Lowest energy at 3/2 flux quanta per cell in a rectangular lattice with plane group p2gg

A spinless charge in the infinite plane has H = (−i∇ − A)² + V, with

V = −1.5 C₁ + 0.6 C₂
C₁ = cos x cos y
C₂ = sin 2x sin y

The coordinates are the phases bᵢ·r of the cell's reciprocal basis, so ∇² = ∂x² + 2∂y², with energies in units of ħ²b₁²/2m. Reciprocal vectors G = (h, j) have integer entries, and |G|² = h² + 2j². Lengths are in units of 1/b₁. The field B = curl A is uniform, and B times the cell's area is 2π × 3/2. Bound the bottom E₀ of the spectrum.

Bounds are rounded outwards (lower ones down, upper ones up) unless marked ≈, and the factors exp(−X/2) and √(1 − exp(−X)) below are rounded up. Percentages come from the printed numbers.

The cell's area is 4π²/√2, so B ≈ 0.33762, and without V the Landau levels are (2n + 1)B. Term by term V ≥ −(1.5×1 + 0.6×1) = −2.1, and subdividing the cell proves V ≥ v = −1.51. Hence E₀ ≥ B + v ≥ −1.173. By the diamagnetic inequality, E₀ is also at least its value with no field, which plane waves put above −0.198. To mix the two, let K = (−i∇ − A)² ≥ B and write H = 0.3K + (0.7K + V). The bracket is at least the bottom of −0.7∇² + V, which plane waves put above −0.275. So E₀ ≥ 0.3B − 0.275 ≥ −0.174, better than either.

Let P project on the lowest Landau level. It turns a wave exp(iG·r) into exp(−X/2) times a unitary, with X = |G|²/2B. These are the waves of V and V²:

wave | G² | sum of coefficients' sizes ≤ | X | exp(−X/2) ≤
C₁ | 3 | 1 | 4.44 | 0.109
C₂ | 6 | 1 | 8.89 | 0.012
C₃ = cos 2x | 4 | 1 | 5.92 | 0.052
C₄ = cos 2y | 8 | 1 | 11.8 | 0.003
C₅ = sin x sin 2y | 9 | 1 | 13.3 | 0.002
C₆ = cos 2x cos 2y | 12 | 1 | 17.8 | 0.001
C₇ = cos 4x | 16 | 1 | 23.7 | 0.001
C₈ = sin 3x sin 2y | 17 | 1 | 25.2 | 0.001
C₉ = cos 4x cos 2y | 24 | 1 | 35.5 | 0.001

So ‖PVP‖ ≤ 1.5×0.109 + 0.6×0.012 = 0.1707. Each wave leaks out of the level with amplitude √(1 − exp(−X)), so the squared coupling to higher levels is at most (1.5×0.995 + 0.6×1)² ≤ 4.379. It's also at most ‖PV²P‖, and
V² = 0.6525 + 0.5625 C₃ + 0.4725 C₄ − 0.45 C₅ + 0.5625 C₆ − 0.09 C₇ − 0.45 C₈ + 0.09 C₉
makes that at most 0.6525 + 0.5625×0.052 + 0.4725×0.003 + 0.45×0.002 + 0.5625×0.001 + 0.09×0.001 + 0.45×0.001 + 0.09×0.001 ≤ 0.686. The two blocks of H are at least B − 0.1707 ≥ 0.1669 and 3B + v ≥ −0.4972. The 2×2 matrix with that diagonal and squared coupling 0.686 gives E₀ ≥ −1.058, which is no improvement. From above, the level's Gaussian state damps each wave by exp(−X). Centred at (0, 0)π, where C₁ ≈ 1.00 and C₂ ≈ 0, it gives E₀ ≤ 0.320.

The unitaries for (1, 0) and (0, 1) commute up to exp(±2πi × 2/3), so they reduce to 3×3 clock and shift matrices, times phases exp(iθ₁) and exp(iθ₂). Now let P keep N levels. At each θ, Ritz's method gives an upper bound. Any E < (2N + 1)B + v is a lower one if no eigenvalue falls below it on subtracting [PV²P − (PVP)²]/[(2N + 1)B + v − E] (Schur). The best state's energy is stationary in θ, so a grid of half-spacing δ misses it by at most ½Σ|V(G)|(|h| + |j|)²δ² ≈ 5.70δ², an allowance that the lower bounds include.

N | (2N + 1)B + v | E₀ ≥ | E₀ ≤ | width/(B − E₀) | allowance for θ | time
1 | −0.50 | −1.034 | 0.227 | 393% | 0.019 | 0.1 s
2 | 0.18 | −0.609 | 0.183 | 247% | 0.019 | 0.2 s
4 | 1.53 | −0.155 | 0.144 | 93% | 0.0021 | 1.4 s
8 | 4.23 | 0.000 | 0.038 | 12% | 0.0021 | 2.4 s
20 | 12.33 | 0.0140 | 0.0167 | 0.84% | 0.0021 | 5.3 s

So 0.0140 ≤ E₀ ≤ 0.0167, and the lattice lowers the energy by between 0.3209 and 0.3237. The table's percentages take B − E₀ as 0.3209. At other fields:

flux quanta | B | E₀ | B − E₀
0 | 0 | [−0.198, −0.197] | [0.197, 0.198]
1 | 0.2251 | [−0.062, −0.040] | [0.265, 0.288]
3/2 | 0.33762 | [0.0140, 0.0167] | [0.3209, 0.3237]
4 | 0.9003 | [0.326, 0.328] | [0.572, 0.575]